Bounds on ground-state correlations in the Hubbard model on a two-dimensional net with triangles, four-rings and four sites per cell at n = 1

Spin-½ electrons move on an infinite two-dimensional lattice with sites A, B, C and D in each cell. Each cell's bonds, with the far end's cell offset in brackets, are of four types:
  α: A–B, A–C
  β: A–D
  γ: B–C
  δ: D–D(0,1), D–D(1,1)
Coordination numbers are 3 for A, 2 for B and C, and 5 for D.

  H = −Σ_bonds t T_ij + Σ_sites U d_i,

with T_ij = Σ_σ (c†_iσ c_jσ + h.c.), n_i = n_i↑ + n_i↓ and d_i = n_i↑ n_i↓. Here t = 1 and U = 4. There is n = 1 electron per site, and e is the ground-state energy per site. What can be proved about ⟨d(B00)⟩ and ⟨S(D00)·S(D01)⟩, with S_i the spin at i, and about other local means, in any ground state averaged over the translations and point symmetries of H? Sites are named by position, so B10 is site B of cell (1,0).

Bounds and proved ranges are rounded outwards (lower ends down, upper ends up). Percentages and ratios come from the printed numbers.

Averaging also over spin rotations changes none of the means bounded here. The state's expectation values (moments) have the given density, and obey four more kinds of constraint. Minimizing and maximizing a mean over all symmetric moments that do so is a semidefinite program, whose dual certifies the range.

Positivity: ⟨O†O⟩ ≥ 0 for every O on one bond, and for all linear combinations of the following. Operators are taken from windows: those of radius 0 to 4, counted in bonds, around the site B00 hold 1, 3, 4, 8 and 20 sites. The largest supplies c_i; b_i. That of radius 3 supplies S_i; {n_i, n_i²}; c_i c_i; c†_i c_j; c_i c_j; ñ_i c_j; S_i c_j; c†_i c_j c_j; S_i S_j; S_i c_l. Here a pair i, j is a bond; l is two bonds from i; ñ_i = n_i − 1; b_iσ = (2n_i,−σ − 1)c_iσ. Adjoints and all spin components are included. These involve 831 moments and give e ≥ −0.7295.

Energy: a ground state lies below every trial state. Uncorrelated sites, filled at random so as to minimize just the on-site terms, have energy 0. A Hartree–Fock state in a doubled cell (local spins up to 0.41, hardly any net spin) gives e ≤ −0.5677. Separate strips holding 17/18 of the bonds, in matrix-product states of bond dimension 120, give e ≤ −0.6358. So the moments' energy is held below −0.6358.

Stationarity: ⟨[H, O]⟩ = 0 for every number-conserving O. A search among O of low degree gave 44 independent equations with no new moments, raising the bound to −0.7212. Of six simple examples, the three most violated without stationarity follow. We write P_ij = c†_i↑ c†_i↓ c_j↓ c_j↑ + h.c., X_ij = Σ_σ (c†_iσ c_jσ + h.c.) n_i,−σ, Y_ij = Σ_σ (c†_iσ c_jσ + h.c.)(n_i,−σ − n_j,−σ)², S_ij = ½ c†_i σ c_j + h.c. (σ being the Pauli matrices) and R_kij = c†_k↑ c†_k↓ (c_i↓ c_j↑ + c_j↓ c_i↑) + h.c.
O = Σ_σ c†_iσ c_jσ − h.c., with i = B00, j = A00, gives after merging equivalent terms
  −2⟨n(A00)⟩ + 2⟨n(B00)⟩ − ⟨T(A00,B00)⟩ − 4⟨X(A00,B00)⟩ + 4⟨X(B00,A00)⟩ + ⟨T(B00,C00)⟩ + ⟨T(B00,D00)⟩ = 0.
Without stationarity, the moments found at the lowest and highest ⟨d(B00)⟩ make it −1.43 and 1.23.
O = Σ_σ n_i,−σ c†_iσ c_jσ − h.c., with i = B00, j = A00, gives after merging equivalent terms
  4⟨d(B00)⟩ − ⟨n(A00) n(B00)⟩ + 4⟨S(A00)·S(B00)⟩ + 2⟨P(A00,B00)⟩ − 2⟨X(A00,B00)⟩ + 2⟨X(B00,A00)⟩ + 2⟨Y(A00,B00)⟩ + ⟨X(B00,C00)⟩ + ⟨X(B00,D00)⟩ − 0.5⟨n(B00) T(A00,C00)⟩ + 2⟨S(B00)·S(A00,C00)⟩ + ⟨R(B00,A00,C00)⟩ = 0.
Without stationarity, the moments found at the lowest and highest ⟨d(B00)⟩ make it −1.36 and 1.27.
O = Σ_σ n_i,−σ c†_iσ c_jσ − h.c., with i = A00, j = B00, gives after merging equivalent terms
  4⟨d(A00)⟩ − ⟨n(A00) n(B00)⟩ + 4⟨S(A00)·S(B00)⟩ + 2⟨P(A00,B00)⟩ + 3⟨X(A00,B00)⟩ − 2⟨X(B00,A00)⟩ + 2⟨Y(A00,B00)⟩ − 0.5⟨n(A00) T(B00,C00)⟩ + 2⟨S(A00)·S(B00,C00)⟩ + ⟨R(A00,B00,C00)⟩ − 0.5⟨n(A00) T(B00,D00)⟩ + 2⟨S(A00)·S(B00,D00)⟩ + ⟨R(A00,B00,D00)⟩ = 0.
Without stationarity, the moments found at the lowest and highest ⟨d(B00)⟩ make it 0.32 and −0.38.

Stability: the state is a ground state of H − μN for some chemical potential μ, so ⟨O†[H − μN, O]⟩ ≥ 0. This is imposed for linear combinations of one-site operators from the window of radius 3. Since μ is unknown, they have to conserve N. For Hermitian O it is the sum rule ⟨[O, [H, O]]⟩ ≥ 0:
  O = d(B00) gives ⟨X(B00,A00)⟩ + ⟨X(B00,C00)⟩ ≥ 0;
  O = n(B00) gives ⟨T(A00,B00)⟩ + ⟨T(B00,C00)⟩ ≥ 0.

The table has the proved ranges as constraints are added, and then as some are weakened again.
constraints | ⟨d(B00)⟩ | ⟨S(D00)·S(D01)⟩ | seconds
single bonds and energy | 0.000 to 0.602 | −0.750 to 0.250 | 0.2
positivity and energy | 0.010 to 0.200 | −0.285 to 0.116 | 9
+ stationarity | 0.050 to 0.158 | −0.260 to 0.108 | 9
+ stability | 0.050 to 0.158 | −0.260 to 0.108 | 10
all four, with the mean-field ceiling −0.5677 | 0.035 to 0.205 | −0.299 to 0.162 | 10
no energy ceiling | 0.000 to 0.673 | −0.339 to 0.250 | 10
no energy ceiling and no stability | 0.000 to 0.834 | −0.339 to 0.250 | 9
For ⟨d(B00)⟩, stationarity narrows the range by 43%. With no ceiling it is 6.2 times as wide, and there stability cuts 19% of the range. For ⟨S(D00)·S(D01)⟩, stationarity narrows the range by 8.2%. With no ceiling it is 1.6 times as wide.

With all constraints, the proved ranges are these, beside uncertified values.
mean | bonds apart | proved range | best trial state | mean field
⟨n(B00)⟩ | 0 | 0.886 to 1.075 | 0.949 | 0.991
⟨n(A00)⟩ | 0 | 0.848 to 1.143 | 1.034 | 1.002
⟨n(D00)⟩ | 0 | 0.865 to 1.247 | 1.067 | 1.015
⟨d(B00)⟩ | 0 | 0.050 to 0.158 | 0.072 | 0.079
⟨d(D00)⟩ | 0 | 0.082 to 0.343 | 0.169 | 0.168
⟨d(A00)⟩ | 0 | 0.063 to 0.242 | 0.130 | 0.117
⟨T(B00,C00)⟩ | 1 | 0.028 to 1.400 | 1.374 | 0.765
⟨T(A00,D00)⟩ | 1 | 0.275 to 1.443 | 1.261 | 0.812
⟨T(D00,D01)⟩ | 1 | 0.300 to 0.849 | 0.381 | 0.611
⟨T(A00,B00)⟩ | 1 | 0.309 to 1.079 | 0.458 | 0.621
⟨S(D00)·S(D01)⟩ | 1 | −0.260 to 0.108 | −0.045 | −0.124
⟨S(B00)·S(C00)⟩ | 1 | −0.584 to 0.203 | −0.562 | −0.162
⟨S(A00)·S(B00)⟩ | 1 | −0.370 to 0.062 | −0.016 | −0.093
⟨S(A00)·S(D00)⟩ | 1 | −0.514 to 0.117 | −0.430 | −0.171
⟨n(D00) n(D01)⟩ | 1 | 0.623 to 1.566 | 1.119 | 0.983
⟨n(B00) n(C00)⟩ | 1 | 0.651 to 1.146 | 0.764 | 0.892

The sign of the spin correlation is left open for ⟨S(D00)·S(D01)⟩, ⟨S(B00)·S(C00)⟩, ⟨S(A00)·S(B00)⟩ and ⟨S(A00)·S(D00)⟩. The ranges exclude none of the mean-field values. The energy itself is known to 13% of the 0.6358 gained over the uncorrelated sites: −0.7212 ≤ e ≤ −0.6358.